Building a superpotential for an ion with a frozen exponential core, one function at a time

In the continuum in three dimensions, H = −½∇² + V(r) in atomic units, with V(r) = −6/r − 2(1/r + 6)e^(−12r). Bound the lowest level E with ℓ = 0 and with ℓ = 1 by factorizing H. Errors are relative to the binding energy.

Bounds are rounded outwards (lower ones down, upper ones up). Errors come from the printed numbers, unless stated otherwise.

For ℓ = 0 and any φ(r), let A = d/dr − 1/r + φ. On reduced radial functions H = ½A†A + L, where L = V + ½(φ′ + 2φ/r − φ²), so E ≥ inf L (Barta), as A†A ≥ 0. If the solution of Au = 0 has a finite norm and energy, it gives the upper bound ⟨L⟩. Maximizing inf L is a convex problem. Of 27 candidate terms, each step adds the one that does best and can be rounded and proved in interval arithmetic, with near ties going to the shorter formula. A few of the others, picked by rank, are compared with it, using unrounded and uncertified optima. The tables give each step's bounds, L at a few radii, and the time to round and prove the lower bound. Errors are measured from the middle of the node count's interval.

1. Alone, 1/(0.5 + r) leaves an error of 22%. Using e^(−2r) instead would make it 1.3 times as large, and using a constant instead would make it 1.7 times as large. With φ = 5/(0.5 + r), L = −6/r + 5/(r(0.5 + r)) − 15/(0.5 + r)² − 2e^(−12r)/r − 12e^(−12r) ≥ −28.7, tightest at r ≈ 0.13. Here u = r (0.5 + r)⁻⁵.
2. Adding a constant removes 99% of the error. That gain would be 94% as large with r/√(0.25 + r²), 85% with e^(−5r) and under 1% with 1/r. With φ = 1/(0.5 + r) + 6.0625, L = 0.0625/r − 18.376953125 + 1/(r(0.5 + r)) − 6.0625/(0.5 + r) − 1/(0.5 + r)² − 2e^(−12r)/r − 12e^(−12r) ≥ −23.657, tightest at r ≈ 0.063 and 0.28. Here u = r (0.5 + r)⁻¹ exp(−6.0625r).
3. Adding r/(0.25 + r²) removes 54% of the error. That gain would be 93% as large with r e^(−100r²), 34% with e^(−20r) and under 1% with 1/r. With φ = 0.61/(0.5 + r) + 6.83 − 0.301r/(0.25 + r²), L = 0.83/r − 23.32445 + 0.61/(r(0.5 + r)) − 4.1663/(0.5 + r) − 0.4515/(0.25 + r²) + 2.05583r/(0.25 + r²) − 0.49105/(0.5 + r)² + 0.18361r/((0.5 + r)(0.25 + r²)) + 0.2556995r²/(0.25 + r²)² − 2e^(−12r)/r − 12e^(−12r) ≥ −23.617, tightest at r ≈ 0.068 and 0.27.
4. Adding r e^(−100r²) removes 52% of the error. That gain would be 97% as large with r/√(0.0025 + r²). With φ = 0.6/(0.5 + r) + 6.82 − 0.274r/(0.25 + r²) + 0.291r e^(−100r²), φ′ = −2.4/(1 + 2r)² + 1.096(1 + 2r)(2r − 1)/(1 + 4r²)² + (0.291 − 58.2r²)e^(−100r²) and L ≥ −23.599, tightest at r ≈ 0.047, 0.10 and 0.35.
5. Adding r/√(0.0025 + r²) removes 55% of the error. That gain would be 97% as large with r e^(−2r). With φ = 0.603/(0.5 + r) + 6.799 − 0.297r/(0.25 + r²) + 0.15r e^(−100r²) + 0.0328r/√(0.0025 + r²), φ′ = −2.412/(1 + 2r)² + 1.188(1 + 2r)(2r − 1)/(1 + 4r²)² + (0.15 − 30r²)e^(−100r²) + 0.656/(1 + 400r²)^(3/2) and L ≥ −23.5899, tightest at r ≈ 0.096 and 0.28.

A validated node count gives −23.5825394 < E < −23.5825392.
step | lower | error | upper | error | L(0.02) | L(0.088) | L(0.18) | L(0.32) | L(0.6) | time
1 | −28.7 | 22% | −22.80 | 3.3% | 37.2 | −27.0 | −27.6 | −22.4 | −14.8 | 10 ms
2 | −23.657 | 0.32% | −23.58217 | 0.0016% | −22.56 | −23.623 | −23.603 | −23.643 | −23.107 | 30 ms
3 | −23.617 | 0.15% | −23.582514 | 0.00011% | −22.710 | −23.603 | −23.596 | −23.610 | −23.528 | 80 ms
4 | −23.599 | 0.070% | −23.5825380 | 5.5×10⁻⁶% | −23.412 | −23.597 | −23.569 | −23.596 | −23.569 | 0.1 s
5 | −23.5899 | 0.031% | −23.5825339 | 0.000023% | −23.5827 | −23.5897 | −23.5810 | −23.5863 | −23.5216 | 0.2 s

Refitting without one term multiplies the final unrounded error by 210 (1/(0.5 + r)), 33 (a constant), 4.4 (r/(0.25 + r²)), 2.3 (r e^(−100r²)) and 2.2 (r/√(0.0025 + r²)). At step 5 the dual optimum (uncertified), the lowest-energy distribution that these terms can't rule out, puts probabilities 0.034, 0.419, 0.539 and 0.008 at r ≈ 0.0254, 0.0986, 0.278 and 1.94. Its ⟨r⟩ ≈ 0.208 and ⟨V⟩ ≈ −52.0 compare with the true 0.202 and −52.0.

For ℓ = 1, L = V + ½(φ′ + 4φ/r − φ²).

1. Alone, 1/(2 + r) leaves an error of 11%. Using e^(−0.5r) instead would make it 1.4 times as large, and using 1/√r instead would make it 2.7 times as large. With φ = 8/(2 + r), L = −6/r + 16/(r(2 + r)) − 36/(2 + r)² − 2e^(−12r)/r − 12e^(−12r) ≥ −5.09, tightest at r ≈ 0.61. Here u = r² (2 + r)⁻⁸.
2. Adding r e^(−4r²) removes 59% of the error. That gain would be 91% as large with e^(−0.5r). With φ = 8.8/(2 + r) − 2r e^(−4r²), L = −6/r + 17.6/(r(2 + r)) − 43.12/(2 + r)² − 2e^(−12r)/r − 12e^(−12r) − 5e^(−4r²) + 8r²e^(−4r²) + 17.6r e^(−4r²)/(2 + r) − 2r²e^(−8r²) ≥ −4.8, tightest at r ≈ 0.40 and 0.92. Here u = r² (2 + r)^(−8.8) exp(−0.25e^(−4r²)).
3. Adding e^(−0.5r) removes 70% of the error. That gain would be 64% as large with r/√(4 + r²). With φ = 21/(2 + r) − 1.03r e^(−4r²) − 6.5e^(−0.5r), φ′ = −21/(2 + r)² + 1.03(8r² − 1)e^(−4r²) + 3.25e^(−0.5r) and L ≥ −4.657, tightest at r ≈ 0.40 and 0.97.

A validated node count gives −4.59449 < E < −4.59448.
step | lower | error | upper | error | L(0.2) | L(0.45) | L(0.76) | L(1.2) | L(2) | time
1 | −5.09 | 11% | −4.45 | 3.1% | −3.07 | −4.89 | −4.99 | −4.35 | −3.25 | 20 ms
2 | −4.8 | 4.5% | −4.544 | 1.1% | −3.59 | −4.77 | −4.73 | −4.59 | −3.49 | 30 ms
3 | −4.657 | 1.4% | −4.5930 | 0.032% | −4.193 | −4.647 | −4.619 | −4.605 | −4.286 | 70 ms

At step 2 the dual optimum (uncertified), the lowest-energy distribution that these terms can't rule out, puts probabilities 0.345 and 0.655 at r ≈ 0.410 and 0.898. Its ⟨r⟩ ≈ 0.730 and ⟨V⟩ ≈ −9.47 compare with the true 0.810 and −9.43.

These factorizations alone put the excitation energy between 18.925 and 18.997.